An organic radical with 10 nuclei, in a field

An electron spin 1/2 has H = 20 Sᶻ + Σ A S·I (model values, MHz) with 6 × ¹H (I = 1/2, A = 2) and 4 × ¹H (I = 1/2, A = −8). Bound the lowest energy E at M = Sᶻ + Σ Iᶻ = −7/2, 1/2 and 3/2.

Bounds are rounded outwards (lower ones down, upper ones up), and the pieces' minima and the coefficients in Hψ/ψ are rounded down. Gains and percentages come from the printed bounds.

A star of bonds has no sign problem, so by Perron–Frobenius each group's total spin K is maximal in the lowest state, K = (3, 2). Give each a piece A S·K + βSᶻ − μm, with m = Sᶻ + Kᶻ. These sum to H − μM if Σβ = 20 + μ, and then E ≥ μM + the sum of their minima. Their lower Breit–Rabi levels are −A/4 − μm − ½√(A²(K+½)² + 2Aβm + β²), or AK/2 ± β/2 − μm in the stretched states m = ±(K+½). With μ = 0, β = (20, 0) gives E ≥ −13.238 − 8.000 = −21.238 at every M.

Barta's bound is E ≥ min Hψ/ψ for any ψ > 0, with the off-diagonal elements made negative. View a group as 2K qubits with n up, and take ψ = Π zⁿ. To the diagonal energy, flip-flops add −Σ|A|z(2K − n)/2 with the electron up, and −Σ|A|n/(2z) with it down.

M = −7/2. The basis state Sᶻ = −1/2, Kᶻ = (−1, −2) gives E ≤ −(20 − 2×1 + 8×2)/2 = −17. With μ = −1.157 the minima are:
  A = 2, β = 23.543, at m = −3/2: −0.5 − 1.7355 − ½√(7² − 141.258 + 23.543²) ≥ −12.983
  A = −8, β = −4.7, at m = −5/2 (stretched): −8 + 2.35 − 2.8925 ≥ −8.543
So E ≥ −12.983 − 8.543 + 4.0495 = −17.4765. With z = (3.26, 0.754), Hψ/ψ is at least:
  electron up, Σn = 1: −16.624 + 4.26n₁ − 0.984n₂, least at (0, 1): −17.608
  electron down, Σn = 2: −15 − 1.307n₁ − 1.306n₂, least at (2, 0): −17.614
So E ≥ −17.614 by Barta. Diagonalizing 5 states certifies [−17.47439, −17.47438], with ⟨Kᶻ⟩ ≈ (−1.07, −1.95).

M = 1/2. The basis state Sᶻ = −1/2, Kᶻ = (3, −2) gives E ≤ −(20 + 2×3 + 8×2)/2 = −21. With μ = −0.83 the minima are:
  A = 2, β = 22.7, at m = 5/2: −0.5 + 2.075 − ½√(7² + 227 + 22.7²) ≥ −12.490
  A = −8, β = −3.53, at m = −5/2 (stretched): −8 + 1.765 − 2.075 ≥ −8.310
So E ≥ −12.490 − 8.310 − 0.415 = −21.215. With z = (4.47, 1), Hψ/ψ is at least:
  electron up, Σn = 5: −27.82 + 5.47n₁, least at (1, 4): −22.35
  electron down, Σn = 6: −15 − 1.224n₁, least at (6, 0): −22.344
So E ≥ −22.35 by Barta. Diagonalizing 10 states certifies [−21.214460, −21.214459], with ⟨Kᶻ⟩ ≈ (2.97, −1.98).

M = 3/2. The basis state Sᶻ = −1/2, Kᶻ = (3, −1) gives E ≤ −(20 + 2×3 + 8×1)/2 = −17. With μ = 2 the minima are:
  A = 2, β = 4, at m = 5/2: −0.5 − 5 − ½√(7² + 40 + 4²) ≥ −10.624
  A = −8, β = 18, at m = −5/2 (stretched): −8 − 9 + 5 ≥ −12.000
So E ≥ −10.624 − 12.000 + 3 = −19.624. With z = (5.182, 2.546), Hψ/ψ is at least:
  electron up, Σn = 6: −56.828 + 6.182n₁ + 6.184n₂, least at (6, 0): −19.736
  electron down, Σn = 7: −15 − 1.193n₁ + 2.428n₂, least at (6, 1): −19.73
So E ≥ −19.736 by Barta. Diagonalizing 9 states certifies [−18.90399, −18.90398], with ⟨Kᶻ⟩ ≈ (2.95, −1.00).

Each bound's distance from the upper end of E's enclosure, relative to that end's gain below the basis state. The last two bounds optimize a log ψ that is quadratic in the n's:
M | gain | pieces | Barta | quadratic, lower | quadratic, upper
−7/2 | 0.47438 | 0.45% | 29% | −17.47439 (<0.01%) | −17.47438 (<0.01%)
1/2 | 0.214459 | 0.25% | 529% | −21.214513 (0.025%) | −21.214444 (<0.01%)
3/2 | 1.90398 | 38% | 44% | −19.06 (8.2%) | −18.90304 (0.049%)